The Neumann gap of a polyomino of 19 squares

· · · A · ·
· B C D E ·
· F G H I ·
· J K L M N
O P Q R · ·
· · · S · ·

With ∂ψ/∂n = 0 on the boundary of these 19 unit squares, the continuum −∇² has λ₁ = 0. Bound λ₂. Does the Payne–Weinberger bound for convex regions survive?

Bounds are rounded outwards (lower ones down, upper ones up). Widths come from the printed bounds.

Let m be the mean of ψ on a square. Over adjacent pairs, Σ(m − m′)² ≤ ∫|∇ψ|², and the variance within the squares is at most ∫|∇ψ|²/π². Adding the variances between and within them gives 1/λ₂ ≤ 1/a + 1/π², where a is the gap of the squares' graph Laplacian.

Dropping BF, CG, EI, FJ, GK, IM, PQ and QR leaves a tree. Join every pair of squares by its path. By Cauchy–Schwarz, 19/a is at most the largest total length of the paths through one link.

link | smaller side | sizes | each side's summed distances to it | total length
HL | ABCDEFGHI | 9, 10 | 14, 18 | 9×10 + 10×14 + 9×18 = 392
KL | JKOPQ | 5, 14 | 7, 29 | 5×14 + 14×7 + 5×29 = 313
DH | ABCDE | 5, 14 | 5, 32 | 5×14 + 14×5 + 5×32 = 300
JK | JOP | 3, 16 | 3, 44 | 3×16 + 16×3 + 3×44 = 228
JP | OP | 2, 17 | 1, 60 | 2×17 + 17×1 + 2×60 = 171
CD | BC | 2, 17 | 1, 48 | 2×17 + 17×1 + 2×48 = 147
GH | FG | 2, 17 | 1, 39 | 2×17 + 17×1 + 2×39 = 129
LM | MN | 2, 17 | 1, 38 | 2×17 + 17×1 + 2×38 = 127
LR | RS | 2, 17 | 1, 38 | 2×17 + 17×1 + 2×38 = 127
OP | O | 1, 18 | 0, 77 | 18 + 77 = 95
BC | B | 1, 18 | 0, 65 | 18 + 65 = 83
FG | F | 1, 18 | 0, 56 | 18 + 56 = 74
MN | N | 1, 18 | 0, 55 | 18 + 55 = 73
RS | S | 1, 18 | 0, 55 | 18 + 55 = 73
AD | A | 1, 18 | 0, 50 | 18 + 50 = 68
DE | E | 1, 18 | 0, 50 | 18 + 50 = 68
KQ | Q | 1, 18 | 0, 49 | 18 + 49 = 67
HI | I | 1, 18 | 0, 41 | 18 + 41 = 59

So a ≥ 19/392 and λ₂ ≥ 0.0482. The full Laplacian has the diagonal (1, 2, 3, 4, 2, 3, 4, 4, 3, 3, 4, 4, 3, 1, 1, 3, 3, 3, 1). With 0.317 taken off it, the pivots are 0.683, 1.68, 2.09, 1.74, 1.11, 1.85, 1.94, 1.45, −0.629, 3.69, 5.05, 4.52, 2.72, 0.316, 0.683, 0.706, 0.616, 1.48, 0.0092. Only I's is negative, so a > 0.317 and λ₂ ≥ 0.307. From above, try a bilinear ψ with these corner values:

  ·   ·   · −16 −16   ·   ·
  ·  −3  −5 −12 −15 −15   ·
  ·   0  −2  −7 −12 −13   ·
  ·   7   5  −1  −7 −11 −13
 24  18  12   7   0 −11 −13
 23  21  15  11  11   ·   ·
  ·   ·   ·  13  13   ·   ·

Summed from A to S, ∫|∇ψ|² = (60 + 78 + 316 + 196 + 40 + 318 + 436 + 364 + 120 + 598 + 520 + 592 + 460 + 24 + 118 + 270 + 196 + 460 + 24)/6 = 865, ∫ψ² = (7860 + 264 + 1678 + 4858 + 6826 + 384 + 274 + 1822 + 4218 + 4264 + 1450 + 298 + 2110 + 5196 + 16696 + 9936 + 4654 + 2110 + 5196)/36 = 13349/6 and ∫ψ = 0. Without its mean, ψ gives λ₂ ≤ 0.389. On triangles of diameter h, Crouzeix–Raviart elements with Liu's correction, and conforming linear ones, give these lower and upper bounds:

h | edges | lower | upper | width/upper | time
1 | 126 | 0.334 | 0.389 | 14% | 10 ms
1/2 | 480 | 0.350 | 0.371 | 5.7% | 20 ms
1/4 | 1872 | 0.3564 | 0.3639 | 2.1% | 50 ms
1/8 | 7392 | 0.3586 | 0.3616 | 0.83% | 0.5 s (also bounding λ₃ to λ₆)

The farthest corners are 4 apart across and 5 in height. For a convex region, Payne and Weinberger would give λ₂ ≥ π²/41 ≥ 0.240. Here it happens to hold, since λ₂ ≥ 0.3586.